Ground-state conditions on ⟨XX + YY⟩ for the spin-1/2 XXZ model in a field on the kagome lattice with bonds across the hexagons, J = (1, 1), Δ = 3, h = 6

Spins 1/2 with Pauli matrices X, Y, Z sit on the infinite kagome lattice with bonds across the hexagons. Its 2D cell has three sites (A1 to A3), and A2(0,1) is A2 shifted by (0,1) cells. Each cell's nine bonds form two symmetry classes:
class 1, J₁ = 1: A1–A2, A1–A2(0,1), A1–A3, A1–A3(−1,1), A2–A3, A2–A3(−1,0) (making a connected net)
class 2, J₂ = 1: A1–A1(1,0), A2–A2(1,−1), A3–A3(0,1) (diameters of the hexagons, making chains)
H = Σ J (XᵢXⱼ + YᵢYⱼ + Δ ZᵢZⱼ) − h Σ Zᵢ counts each bond once, with Δ = 3 and h = 6. Bound t₁, the mean of ⟨XX + YY⟩ over the class-1 bonds, from both sides, for every periodic state that has the least energy per site, e.

Bounds and ranges are rounded outwards (lower ends down, upper ends up), and a tiny safety margin can shift even round values. Widths and percentages come from the printed numbers.

Let t₁, t₂ be the means of ⟨XX + YY⟩ over each class, z₁, z₂ those of ⟨ZZ⟩ over each class and m that of ⟨Z⟩ over the sites. Then e = 2t₁ + t₂ + 6z₁ + 3z₂ − 6m. Averaged over spin rotations about z, a bond has ⟨XX⟩ = ⟨YY⟩ = t/2. A ground state is stationary, ⟨[H, O]⟩ = 0 for any local O. It is also stable, ⟨P†[H, P]⟩ ≥ 0, as no local operator P can lower its energy (Bratteli–Kishimoto–Robinson). Both conditions are linear in the state, so they survive averaging over symmetries.

Call A1 site 0 and its neighbours A2, A3, A2(0,1), A3(−1,1), A1(1,0), A1(−1,0) sites 1 to 6. Then
  [H, X₀]/2i = −6Y₀ + 3Y₀Z₁ + 3Y₀Z₂ + 3Y₀Z₃ + 3Y₀Z₄ + 3Y₀Z₅ + 3Y₀Z₆ − Z₀Y₁ − Z₀Y₂ − Z₀Y₃ − Z₀Y₄ − Z₀Y₅ − Z₀Y₆
  [H, Y₀]/2i = 6X₀ − 3X₀Z₁ − 3X₀Z₂ − 3X₀Z₃ − 3X₀Z₄ − 3X₀Z₅ − 3X₀Z₆ + Z₀X₁ + Z₀X₂ + Z₀X₃ + Z₀X₄ + Z₀X₅ + Z₀X₆
For P = aX₀ + ibY₀, stability reads a²(6m − 12z₁ − 6z₂ − 2t₁ − t₂) + 2ab(−6 + 18m) + b²(6m − 12z₁ − 6z₂ − 2t₁ − t₂) ≥ 0 for all real a and b. In particular a = ±b gives 48m − 24z₁ − 12z₂ − 4t₁ − 2t₂ − 12 ≥ 0 and −24m − 24z₁ − 12z₂ − 4t₁ − 2t₂ + 12 ≥ 0.

Any state bounds e from above. These repeat a unit along the given cell vectors, perhaps with commuting or disjoint gates on top, so that interval arithmetic can evaluate them on the infinite lattice.
optimized unit | repeated by | e ≤
twelve unentangled spins | (2,0) (0,2) | −5.1149
twelve spins with 36 commuting gates exp(−iθSᶻSᶻ), one a bond, in local axes | (2,0) (0,2) | −5.4930
one 12-site cluster | (2,−2) (1,1) | −5.4211
one 16-site and one 8-site cluster joined by six 4-site gates | (3,−2) (1,2) | −5.5175

The matrix ⟨P†Q⟩ over any list of operators is positive semidefinite in every state. A ground state averaged over symmetries keeps its energy, so entries can be equated under translations and 12 point operations, and many vanish or coincide by spin symmetries and time reversal. Optimizing over the remaining entries, or moments, is a semidefinite program, whose dual certificate is verified in interval arithmetic. The list is centred on A1, with 1 included, and reach is the sum of an operator's sites' distances from the centre, in bonds. This positivity uses X, Y, Z to reach 2 (75); H's own bond strings to reach 2 (24); other Pauli strings on bonds to reach 2 (48); products of spins two steps apart to reach 2 (279). Stability uses X, Y, Z to reach 1 (21); bond strings to reach 2 (72). The equations come from those short products O of two listed operators whose commutator needs no new moment. Each row minimizes and maximizes t₁, and also e where no trial energy is assumed.
row | constraints | moments | equations | t₁ | width, of the possible 4 | e | seconds for t₁
1 | positivity, and e at most the unentangled state's | 990 | 0 | −0.647 to 0.256 | 23% | ≥ −6.2487 | 4
2 | positivity, and e at most the best trial state's | 990 | 0 | −0.625 to 0.078 | 18% | ≥ −6.2487 | 4
3 | positivity and stationarity, with no trial state | 990 | 10 | −0.662 to 1.136 | 45% | −6.2408 to 15.0001 | 4
4 | row 3, and stability for P on one site | 990 | 10 | −0.662 to 0.589 | 31% | −6.2408 to −0.9999 | 3
5 | row 3, and stability for sums of one-site operators | 990 | 10 | −0.662 to 0.187 | 21% | −6.2408 to −1.0671 | 4
6 | row 5, with bond strings in those sums | 1485 | 37 | −0.656 to 0.180 | 21% | −6.2394 to −2.1015 | 8
7 | row 6 without stationarity | 1485 | 0 | −0.656 to 0.181 | 21% | −6.2466 to −2.1015 | 6
8 | row 6, and e at most the best trial state's | 1485 | 37 | −0.624 to 0.071 | 17% | ≥ −6.2394 | 6
9 | row 8 with longer lists | 3430 | 99 | −0.569 to 0.041 | 15% | ≥ −6.1001 | 55

Row 9 takes X, Y, Z to reach 3 (159); H's own bond strings to reach 3 (102); other Pauli strings on bonds to reach 3 (204) for positivity and X, Y, Z to reach 2 (75) for stability. The trial energy alone (row 2) leaves a window of 0.703, stability and stationarity alone (row 6) leave 0.836, and together (row 8) they leave 0.695. With no wavefunction at all, the conditions prove e ≤ −2.1015, which is weaker than even the unentangled state.

The rows' certificates aren't printed. Row 9 gives the best lower bound on e, and a trial state the best upper one. So −6.1001 ≤ e ≤ −5.5175, which is 0.4026 to 0.9852 below the unentangled state's −5.1149. Diagonalizing 15 sites with periods (2,−3) (1,1) gives an uncertified −5.5023, which the upper bound rules out for the infinite lattice.
The result is −0.569 ≤ t₁ ≤ 0.041, from row 9. The unentangled state has −0.034, and the best trial state has −0.250. Row 8 also bounds other symmetry-averaged means:
mean | proved range
t₂ | −1.087 to 0.272
z₁ | −0.334 to −0.152
z₂ | −0.962 to −0.207
XX on A1–A2(1,0) (2 steps apart) | −0.122 to 0.310
XX on A1–A1(0,1) (2 steps apart) | −0.226 to 0.247
XX on A1–A2(0,−1) (3 steps apart) | −0.436 to 0.601

At other fields, row 6 needs no trial state to give:
h | t₁ | e | width of e's range, relative to its lower end
2 | −0.662 to 0.187 | −5.8231 to −1.4445 | 75%
4 | −0.661 to 0.184 | −5.9674 to −1.6653 | 72%
8 | −0.647 to 0.174 | −6.6376 to −2.7442 | 59%
10 | −0.634 to 0.164 | −7.1460 to −3.5941 | 50%
14 | −0.594 to 0.131 | −8.3999 to −5.9336 | 29%